Bound states of a network with seven attractive vertices and one lead

The wires are AB, DE, DF, DG, FK, HI, HK of length 1; AC, BD, BJ, FH, IJ, IL of length 2. A half-infinite lead starts at F. A continuous ψ has the energy ∫ψ′² + Σαψ(vertex)², with α = −2 at F, G, J and L; α = −1 at B, E and K; α = 0 at C, D and I; α = 1 at A and H. Count the levels λ = −κ² below the continuum, and bound them.

Bounds on λ and κ are rounded outwards (lower ones down, upper ones up), and for the supersolution κ coth κℓ is rounded down and κ/sinh κℓ up. Percentages and factors come from the printed bounds, and are rounded up.

For given vertex values, named after the vertices, the least energy is approached with ψ linear on the wires and nearly constant on the leads:

5A²/2 + B² + C²/2 + 7D²/2 + F²/2 − G² + 7H²/2 + 2I² − J² + K² − 3L²/2 − 2AB − AC − BD − BJ − 2DE − 2DF − 2DG − FH − 2FK − 2HI − 2HK − IJ − IL
= (1/2)(C − A)² + 2(A − B/2)² − (G + D)² − (3/2)(L + I/3)² + (1/2)(B − D − J)² + (13/6)(I − 6H/13 − 3J/13)² − (21/13)(J + 13D/42 + H/7)² + (K − F − H)² − (1/2)(F + 2D + 3H)² + (46/7)(H + 43D/92)² + (2605/552)(D − 552E/2605)² − (552/2605)E².

With five negative squares, there are exactly five negative levels.

Cutting every wire at its midpoint lowers all levels, and forcing ψ = 0 at a vertex's neighbours raises the lowest. Either way, each attractive vertex is left at the centre of a star, whose κ solves one equation.

vertex | cut star | pinned star
B | κ[tanh(κ/2) + 2 tanh(κ)] = 1, κ ≤ 0.67 | unbound: Σ1/ℓ = 2 ≥ 1
E | κ[tanh(κ/2)] = 1, κ ≤ 1.544 | unbound: Σ1/ℓ = 1 ≥ 1
F | κ[1 + 2 tanh(κ/2) + tanh(κ)] = 2, κ ≤ 0.818 | unbound: Σ1/ℓ = 5/2 ≥ 2
G | κ[tanh(κ/2)] = 2, κ ≤ 2.4 | κ[coth(κ)] = 2, κ ≥ 1.91
J | κ[2 tanh(κ)] = 2, κ ≤ 1.2 | κ[2 coth(2κ)] = 2, κ ≥ 0.957
K | κ[2 tanh(κ/2)] = 1, κ ≤ 1.044 | unbound: Σ1/ℓ = 2 ≥ 1
L | κ[tanh(κ)] = 2, κ ≤ 2.066 | κ[coth(2κ)] = 2, κ ≥ 1.99

So −5.76 ≤ λ₁ ≤ −3.96.

For given vertex values, the least energy plus κ²∫ψ² is a quadratic form. Its matrix Q has the diagonal α + κ×(leads) + Σκ coth κℓ and the off-diagonals −κ/sinh κℓ. At κ = 2.01, (κ coth κℓ, κ/sinh κℓ) is (2.083, 0.549) for ℓ = 1; (2.011, 0.073) for ℓ = 2. Rounded down and applied to (1, 1, 1, 1, 1, 1, 7, 1, 1, 1, 1, 20), Q gives

A: 5.094×1 − 0.549×1 − 0.073×1 = 4.472
B: 5.105×1 − 0.549×1 − 0.073×(1 + 1) = 4.41
C: 2.011×1 − 0.073×1 = 1.938
D: 8.260×1 − 0.073×1 − 0.549×(1 + 1 + 7) = 3.246
E: 1.083×1 − 0.549×1 = 0.534
F: 6.187×1 − 0.549×(1 + 1) − 0.073×1 = 5.016
G: 0.083×7 − 0.549×1 = 0.032
H: 7.177×1 − 0.073×1 − 0.549×(1 + 1) = 6.006
I: 6.105×1 − 0.549×1 − 0.073×(1 + 20) = 4.023
J: 2.022×1 − 0.073×(1 + 1) = 1.876
K: 3.166×1 − 0.549×(1 + 1) = 2.068
L: 0.011×20 − 0.073×1 = 0.147

Such a positive vector with no negative row (a supersolution) makes Q positive semidefinite, so λ₁ ≥ −4.0401. In general Q has one negative pivot for each level below −κ². Take the pivots from A to L.

At κ = 2 they are 5.08, 5.02, 2.00, 8.22, 1.04, 6.11, 0.036, 7.15, 6.03, 2.00, 3.06, 0.00045, and at 1.999 the negative one is L's −0.00055, so −4.0000 ≤ λ₁ ≤ −3.9960.
At κ = 1.962 they are 5.00, 4.90, 1.96, 8.09, 1.00, 5.97, 0.00013, 7.04, 5.92, 1.92, 2.87, −0.037, and at 1.961 the negative ones are G's −0.00081 and L's −0.038, so −3.8495 ≤ λ₂ ≤ −3.8455.
At κ = 0.992 they are 3.34, 2.15, 1.00, 4.92, 0.160, 2.35, −1.01, 4.62, 3.21, −5.9×10⁻⁵, 6.89, 0.640, and at 0.991 the negative ones are G's −1.0, J's −0.0020 and L's −0.74, so −0.9841 ≤ λ₃ ≤ −0.9820.
At κ = 0.754 they are 3.01, 1.57, 0.784, 4.30, −0.010, 5.36, 0.423, 4.06, 2.64, −0.483, 0.030, −1.23, and at 0.753 the negative ones are E's −0.011, J's −0.49, K's −0.0064 and L's −1.1, so −0.5686 ≤ λ₄ ≤ −0.5670.
At κ = 0.478 they are 2.72, 1.02, 0.553, 3.68, −0.177, 1.38, −0.826, 3.66, 2.11, −0.985, −1.7×10⁻⁵, 231, and at 0.477 the negative ones are E's −0.18, G's −0.83, J's −0.99, K's −0.0034 and L's −0.24, so −0.22849 ≤ λ₅ ≤ −0.22752.

Against those upper bounds, κ² of the deepest cut stars overstates the binding energies by at most 45%, 11%, a factor of 2.5, a factor of 2.6 and a factor of 4.8, and the supersolution, with κ set just above the numerical ground state's, overstates the first by at most 1.2%.